Onsager's bound for 18 ions in a round harmonic trap

18 classical point ions move in three dimensions: 6 of kind A (charge q = 3, stiffness s = 1), 2 of kind B (charge q = 2, stiffness s = 4) and 10 of kind C (charge q = 1, stiffness s = 6). A pair at distance r has the energy qq′/r, and the trap gives each particle qsρ²/2, where ρ is its distance from the centre. Enclose the lowest energy E₀.

Bounds are rounded outwards (lower ones down, upper ones up). Percentage gaps come from the printed bounds.

Onsager's idea is to smear each charge over a ball of radius a. By Newton's theorem that can only lower the repulsions, and it adds the self-energy 3q²/(5a). The result is a charged fluid, whose energy is convex in its density, so it can't lie below the fluid's equilibrium.

The fluid. A layer that encloses the charge y balances at ρ³ = y/s, and adds (3/2)(sy²)^(1/3) per unit charge, whose integral is 0.9(sy⁵)^(1/3). Stiffer kinds lie inside, with empty gaps between them.
kind | y | ρ | energy
C | 0 to 10 | 0 to 1.186 | 75.9
B | 10 to 14 | 1.357 to 1.518 | 49.9
A | 14 to 32 | 2.41 to 3.175 | 217.1
The total is 342.9.

Smearing also raises a particle's trap energy by (3/10)qsa². The two costs are least at a³ = q/s, when the ball has the fluid's density, and then total 0.9q²/a. The table uses the unrounded a.
kind | a | cost each | cost in all
A | 1.4422 | 5.61623 | 33.7
B | 0.7937 | 4.53572 | 9.1
C | 0.5503 | 1.63541 | 16.4
Subtracting 59.2 gives E₀ ≥ 283.7.

The best of 300 numerical descents gives 283.7 ≤ E₀ ≤ 294.8. Its particles lie at these ρ:
kind | fluid | crystal | 2a | median distance to the nearest particle of any kind
A | 2.41–3.17 | 6 at 2.64–2.65 | 2.88 | 1.89
B | 1.36–1.52 | 2 at 1.25 | 1.59 | 1.15
C | 0.00–1.19 | 10 at 0.81–0.93 | 1.10 | 0.88

Overlapping balls account for 0.6% of the gap (uncertified, from unrounded values): 6 AC pairs within 1.99, the closest at 1.88 (under 0.1%); 10 BC pairs within 1.34, the closest at 1.15 (0.1%) and 20 CC pairs within 1.10, the closest at 0.86 (0.5%). The rest is the smeared crystal's energy above the fluid's. Relative to the correlation energy, 48.10, by which the crystal undercuts the 342.9 of the fluid, the gap is 23%. Other shapes, each at its best size, do no better:
smearing | lower bound | gap
hollow spheres | 280.7 | 29%
Gaussian clouds | 281.7 | 27%
balls of one radius, 0.915 | 272.0 | 47%

By the virial theorem the trap holds a third of E₀, so in any ground state its energy is between 94.5 and 98.3.